24 particles with the Coulomb repulsion 1/r in a periodic 2D cell

24 identical classical particles lie in a periodic cell of area 24, which is a square. They and their images interact by v(r) = 1/r, in a uniform neutralizing background. Enclose e₀, the least value of the energy per particle e.

Bounds, including those on the frustration, are rounded outwards (lower ones down, upper ones up) after allowing for numerical error, which can move even a round value. Gaps come from the printed bounds.

The edges are 4.899, 4.899, and the wave exp(2πik·x) with indices (n₁ n₂) has k² = q/24, where q = n₁² + n₂². Take Ewald's split v = s + w with s = erfc(√π r)/r, and let a hat denote the Fourier transform. Then e = b + ½ Σ s(r) + ½ Σ m ŵ(k). The first sum is over a particle's partners and images, averaged over particles, and the second over k ≠ 0, with m = |Σ exp(2πik·x)|²/576. The constant is b = [−ŝ(0) − w(0)]/2 = −2. Both sums are nonnegative, so e₀ ≥ −2.0001.

A Bravais lattice fits if its reciprocal basis has integer indices with determinant ±24. The best found are:
basis | q | first three r (partners) | ½ Σ s | ½ Σ m ŵ | e, at most
(1 5) (5 1) | 26, 26 | 1.041 (4), 1.155 (2), 1.732 (2) | 0.02075 | 0.02075 | −1.95850
(3 4) (3 −4) | 25, 25 | 1.021 (4), 1.225 (2), 1.633 (2) | 0.02239 | 0.02239 | −1.95522
(2 4) (4 −4) | 20, 32 | 0.913 (2), 1.155 (2), 1.225 (2) | 0.0293 | 0.0293 | −1.9414
(2 −4) (5 2) | 20, 29 | 0.913 (2), 1.099 (2), 1.369 (2) | 0.03014 | 0.03014 | −1.9397
None of 304 numerical descents beats the first.

Following Delsarte and Yudin, move a function g(x) = Σ g_k cos(2πk·x)/24 from the first sum to the second. Both stay nonnegative if g lies below s summed over images and g_k ≥ −ŵ(k), and the bound rises by [g₀ − g(0)]/2. Linear programs find g, and Taylor bounds on boxes prove the inequality. Gaps are relative to the 0.0415 between b and the upper bound. Unused waves have g_k = 0, so their ½ Σ m ŵ is dropped, which is listed for the best trial on the same scale. The relaxed (dual) optimum can give an unused wave an impossible m ≤ −0.002, and the first with k² < 5.5 is named.
q up to | waves | lower bound | gap | dropped | violated | seconds
8 | 24 | −1.9954 | 89% | 50% | m(3 0) = −0.49 | 0.06
16 | 48 | −1.9835 | 60% | 50% | m(4 1) = −0.21 | 0.1
26 | 88 | −1.9742 | 38% | 7.9% | m(6 0) = −0.13 | 0.2
53 | 176 | −1.95987 | 3.3% | under 0.1% | m(7 3) = −0.0077 | 0.2
80 | 248 | −1.95943 | 2.2% | under 0.1% | m(9 0) = −0.076 | 0.3
117 | 372 | −1.95943 | 2.2% | under 0.1% | m(11 0) = −0.030 | 0.2
So −1.95943 ≤ e₀ ≤ −1.95850.

Some waves of the best certificate, with m averaged over those related by symmetry (uncertified; 0 means zero within the solvers' tolerance):
indices | number | q | k | ŵ | ŵ + g_k | m, relaxed | m, trial
(1 0) | 4 | 1 | 0.204 | 2.98 | 3.03 | 0 | 0
(1 1) | 4 | 2 | 0.289 | 1.63 | 1.66 | 0 | 0
(2 0) | 4 | 4 | 0.408 | 0.750 | 0.761 | 0 | 0
(3 0) | 4 | 9 | 0.612 | 0.204 | 0.188 | 0 | 0
(3 1) | 8 | 10 | 0.645 | 0.164 | 0.146 | 0 | 0
(3 2) | 8 | 13 | 0.736 | 0.0884 | 0.0686 | 0 | 0
(4 0) | 4 | 16 | 0.816 | 0.0498 | 0.0290 | 0 | 0
(4 1) | 8 | 17 | 0.842 | 0.0415 | 0.0221 | 0 | 0
(3 3) | 4 | 18 | 0.866 | 0.0346 | 0.0162 | 0 | 0
(4 2) | 8 | 20 | 0.913 | 0.0242 | 0.00840 | 0 | 0
(4 3) | 8 | 25 | 1.021 | 0.0103 | 0 | 0.090 | 0
(5 0) | 4 | 25 | 1.021 | 0.0103 | 0 | 0.025 | 0
(5 1) | 8 | 26 | 1.041 | 0.00872 | 0 | 0.27 | 0.50
(5 2) | 8 | 29 | 1.099 | 0.00533 | 0 | 0.22 | 0
(4 4) | 4 | 32 | 1.155 | 0.00329 | 0 | 0.30 | 0.50
(5 3) | 8 | 34 | 1.190 | 0.00239 | 0.00072 | 0 | 0
(6 0) | 4 | 36 | 1.225 | 0.00175 | 0 | 0.055 | 0
(6 1) | 8 | 37 | 1.242 | 0.00149 | 0.00045 | 0 | 0
(6 2) | 8 | 40 | 1.291 | 0.000939 | 0.0012 | 0 | 0
(5 4) | 8 | 41 | 1.307 | 0.000805 | 0.0022 | 0 | 0
(6 6) | 4 | 72 | 1.732 | 8.17×10⁻⁶ | 0.00035 | 0 | 0.50
Over all waves, and from unrounded values, the trial's ½ Σ (ŵ + g_k) m is 38% of the gap, with 38% from (6 6), and its pairs' s − g is the rest.

The infinite triangular crystal has e = −1.96052. This cell provably frustrates it, by between 0.0010 and 0.0021 per particle.